A moment hierarchy for spins 1/2 on a polyhedron of 16 triangles and 8 quadrilaterals

All 18 sites have spin s = 1/2. H = Σ J Sᵢ·Sⱼ over 40 bonds:
J = 1 on the path 1–2–…–18, 1–3, 1–4, 1–16, 2–5, 2–18, 3–5, 4–7, 6–8, 6–9, 6–17, 6–18, 7–16, 8–11, 8–15, 8–16, 9–17, 10–12, 10–13, 11–14, 12–14, 13–17, 15–17, 16–18
It has 262,144 states and 8 site symmetries. Enclose its ground-state energy E₀.

Bounds are rounded outwards (lower ones down, upper ones up). Gaps and percentages come from the printed bounds.

Luttinger–Tisza. As a matrix, J + diag(μ) ⪰ 0 for μ = 3 on {1,2,4,5,7,9,10,11,13,14,15,18}, 1 on {3,12} and 3.5 on {6,8,16,17}. Then H + ½Σ μSᵢ² is a sum of squares, and E₀ ≥ −½Σ μ s(s+1) = −½(12×3×0.75 + 2×1×0.75 + 4×3.5×0.75) ≥ −19.500. With s² instead, unentangled states have ⟨H⟩ ≥ −6.500.

Or split H into solvable pieces and their symmetry images, and add up the minima. S(A) sums the spins on the sites A:
  0.5 S(1,7)·S(4,16) ≥ −0.5×1×(1 + 1) = −1 [8 images]
  0.25 S(1,2,3)² ≥ 0.25×(1/2)×(3/2) = 0.1875 [8 images]
  0.25 S(6,7,8)² ≥ 0.25×(1/2)×(3/2) = 0.1875 [8 images]
Pairs in several pieces get their full J: 2×0.5 = 1 on 1–2, 1–3, 1–16, 2–3, 2–18, 6–7, 6–8, 6–9 (and pairs equivalent by symmetry). Subtract the squares' s(s+1) terms, 12×0.75 = 9. So E₀ ≥ −8×1 + 8×0.1875 + 8×0.1875 − 9 = −14. Luttinger–Tisza's optimum would make 0.5 S(1,7)·S(4,16) ≈ −1.41, below its minimum.

Singlets on 1–3, 2–18, 4–7, 5–6, 8–11, 9–17, 10–13, 12–14, 15–16 give E₀ ≤ −9×0.75 = −6.75.

Matrix-product states of spin 0 keeping 10, 30 and 100 multiplets (1 s) certify E₀ ≤ −10.117, −10.144 and −10.144. From below, minimize ⟨H⟩ over moments that obey ⟨O†O⟩ ≥ 0 for O in a growing span of operators, and two commutator conditions that any ground state meets. Quadratics are Sᵢ·Sⱼ, Sᵢ×Sⱼ and the symmetric traceless tensors SᵢᵃSⱼᵇ. Gaps are relative to the best trial energy, −10.144:
  the identity and the 18 spins, which is Luttinger–Tisza with the best μ (35 moments, <0.1 s): E₀ ≥ −19.500, gap 92%
  + quadratics on the 40 bonds (310 moments, 0.2 s): E₀ ≥ −10.864, gap 7.1%
  + quadratics on 96 pairs within distance 2 (1092 moments, 1 s): E₀ ≥ −10.605, gap 4.5%
  + quadratics on all 153 pairs (1429 moments, 3 s): E₀ ≥ −10.475, gap 3.3%
  + ⟨[H, Sᵢ·Sⱼ×Sₖ]⟩ = 0 (1429 moments, 3 s): E₀ ≥ −10.443, gap 2.9%
  + ⟨[O†, [H, O]]⟩ ≥ 0 (1429 moments, 13 s): E₀ ≥ −10.401, gap 2.5%
So −0.5779 ≤ E₀/18 ≤ −0.5635. Entanglement gains at least −6.5 + 10.144 = 3.644, and the enclosure's width, 0.257, is 7.1% of that.

The quadratics gain 9.025 in reaching −10.475. That bound falls to −10.708 (3% of the gain lost) without Sᵢ·Sⱼ, falls to −10.591 (1% of the gain lost) without Sᵢ×Sⱼ and falls to −10.487 (under 1% of the gain lost) without the tensors.

Uncertified mean ⟨Sᵢ·Sⱼ⟩ in the last relaxation (trial state in brackets), for 46 of the 153 pairs:
  distance 1: −0.317 (−0.316) on 8 pairs like 1–2, −0.245 (−0.343) on 4 pairs like 1–3, −0.379 (−0.364) on 4 pairs like 1–16, −0.035 (0.104) on 4 pairs like 2–3, −0.452 (−0.498) on 4 pairs like 2–18, −0.335 (−0.317) on 8 pairs like 6–7, −0.110 (−0.153) on 4 pairs like 6–8
  distance 2: 0.216 (0.224) on 2 pairs like 1–5
  distance 3: −0.181 (−0.194) on 4 pairs like 1–6
  distance 4: −0.013 (0.009) on 4 pairs like 1–10
The pieces' gap of 38% arises as the trial state's unrounded correlations give 0.5 S(1,7)·S(4,16) ≈ −0.75 against −1, 0.25 S(1,2,3)² ≈ 0.28 against 0.1875 and 0.25 S(6,7,8)² ≈ 0.32 against 0.1875.

With ⟨H⟩ at most the trial energy, quadratics and commutators certify that in any ground state ⟨Sᵢ·Sⱼ⟩, averaged over the 4 pairs like 2–3, is in [−0.397, 0.208], which leaves its sign open. Likewise S(S+1) ≤ 2.9, so the total spin is at most 1.